Thermal correlation of the spin-½ XXZ model on the square lattice at T = 10

The infinite square lattice has a site at each integer (x,y). Bonds join sites that differ by (1,0) or (0,1). Each site has Pauli matrices X, Y, Z, and H is the sum of XᵢXⱼ + YᵢYⱼ + 2 ZᵢZⱼ over bonds. Bound ⟨Z₁Z₂⟩, where spin 1 is on the site at (0,0) and spin 2 is on the site at (1,0), in any equilibrium state at temperature T = 10 that has all of H's symmetries.

Bounds are rounded outwards (lower ones down, upper ones up), unless marked "about". Gaps come from the printed numbers.

In equilibrium no local operator a can lower the free energy, which gives the energy–entropy balance ⟨a†[H,a]⟩/T ≥ ⟨a†a⟩ ln(⟨a†a⟩/⟨aa†⟩). The right side is convex, and so at least its tangent (1 + t)⟨a†a⟩ − c⟨aa†⟩ whenever c ≥ eᵗ.

Number the nearby sites 3 = (−1,0), 4 = (0,1), 5 = (0,−1), 6 = (2,0), 7 = (1,1), 8 = (1,−1). Then [H, X₁] = −2iZ₁Y₂ − 2iZ₁Y₃ + 4iY₁Z₂ + 4iY₁Z₃ − 2iZ₁Y₄ − 2iZ₁Y₅ + 4iY₁Z₄ + 4iY₁Z₅ and [H, Z₁] = −2iY₁X₂ − 2iY₁X₃ + 2iX₁Y₂ + 2iX₁Y₃ − 2iY₁X₄ − 2iY₁X₅ + 2iX₁Y₄ + 2iX₁Y₅, and so on. Symmetry, with complex conjugation, reduces the averages needed below to m₁ = ⟨Z₁Z₂⟩, m₂ = ⟨X₁X₂⟩, m₃ = ⟨Z₂Z₃⟩, m₄ = ⟨Z₂Z₄⟩, m₅ = ⟨X₂X₃⟩ and m₆ = ⟨X₂X₄⟩. Each inequality is scaled to whole numbers.

For a lower bound:
a = X₁X₂ − Y₁Y₂ has ⟨a†a⟩ = 2 + 2m₁, ⟨aa†⟩ = 2 + 2m₁ and ⟨a†[H,a]⟩ = −48m₁ − 24m₂ − 16m₃ − 32m₄, and with t = 0, c = 1 gives −6m₁ − 3m₂ − 2m₃ − 4m₄ ≥ 0.
a = X₂ + X₁ + iY₁Z₂ + iZ₁Y₂ has ⟨a†a⟩ = 4 − 4m₁ + 8m₂, ⟨aa†⟩ = 4 + 4m₁ and ⟨a†[H,a]⟩ = 8 − 56m₁ − 32m₂ + 16m₃ + 32m₄ − 16m₅ − 32m₆, and with t = 3/2, c = 9/2 gives 11 + 28m₁ − 29m₂ + 2m₃ + 4m₄ − 2m₅ − 4m₆ ≥ 0.
a = X₂ − X₁ − iY₁Z₂ + iZ₁Y₂ has ⟨a†a⟩ = 4 − 4m₁ − 8m₂, ⟨aa†⟩ = 4 + 4m₁ and ⟨a†[H,a]⟩ = 24 − 72m₁ − 96m₂ + 16m₃ + 32m₄ + 16m₅ + 32m₆, and with t = 3/2, c = 9/2 gives 13 + 26m₁ + 13m₂ + 2m₃ + 4m₄ + 2m₅ + 4m₆ ≥ 0.
The positive operator (1 − X₂X₄)(1 − Y₂Y₄) gives 1 − m₄ − 2m₆ ≥ 0.
The positive operator (1 − X₂X₃)(1 − Y₂Y₃) gives 1 − m₃ − 2m₅ ≥ 0.
Added with weights 17, 6, 17, 22, 11, these make 320 + 508m₁ − 4m₂ + m₃ + 2m₄ ≥ 0. As no m exceeds 1 in size, m₁ ≥ −327/508, about −0.644.

For an upper bound:
a = X₁X₂ + Y₁Y₂ has ⟨a†a⟩ = 2 − 2m₁, ⟨aa†⟩ = 2 − 2m₁ and ⟨a†[H,a]⟩ = −48m₁ − 24m₂ + 16m₃ + 32m₄, and with t = 0, c = 1 gives −6m₁ − 3m₂ + 2m₃ + 4m₄ ≥ 0.
a = X₂ + X₁ − iY₁Z₂ − iZ₁Y₂ has ⟨a†a⟩ = 4 + 4m₁, ⟨aa†⟩ = 4 − 4m₁ + 8m₂ and ⟨a†[H,a]⟩ = −8 − 56m₁ − 48m₂ − 16m₃ − 32m₄, and with t = 1/8, c = 17/15 gives −23 − 439m₁ + 128m₂ − 48m₃ − 96m₄ ≥ 0.
a = X₂ − X₁ + iY₁Z₂ − iZ₁Y₂ has ⟨a†a⟩ = 4 + 4m₁, ⟨aa†⟩ = 4 − 4m₁ − 8m₂ and ⟨a†[H,a]⟩ = −24 − 72m₁ − 48m₂ − 16m₃ − 32m₄, and with t = −1/4, c = 11/14 gives −79 − 467m₁ − 388m₂ − 56m₃ − 112m₄ ≥ 0.
Added with weights 210, 8, 1, these make −263 − 5239m₁ + 6m₂ − 20m₃ − 40m₄ ≥ 0. As no m exceeds 1 in size, m₁ ≤ −197/5239, about −0.038.

Imposing this for every a on k connected sites, at 12 equally spaced t up to ±1.1, with stationarity and positive density matrices on k + 1 sites, is a semidefinite program. Gaps are relative to the size of a 14-site cluster's uncertified −0.21.
k | shapes of k sites | unknown averages | m₁ ≥ | m₁ ≤ | gap | time
1 | 1 | 2 | −1.000 | 0.203 | 573% | 0.1 s
2 | 1 | 6 | −0.699 | −0.050 | 309% | 0.1 s
3 | 2 | 53 | −0.557 | −0.077 | 229% | 2 s
The short lower bound above beats the row k = 2, whose grid lacks its t = 0 and 3/2.

At k = 3, the range is [−1.000, 1.000] without the balance inequalities, [−0.974, −0.074] with only the negative t, [−0.558, −0.074] with only the positive t, and [−0.678, −0.074] with four t up to ±0.9. Leaving out stationarity gives [−0.561, −0.077]. At other temperatures, with the t spaced to suit, it is [−0.066, −0.040] at T = 40, [−0.176, −0.065] at T = 20, [−0.976, −0.062] at T = 5 and [−0.981, −0.034] at T = 5/2.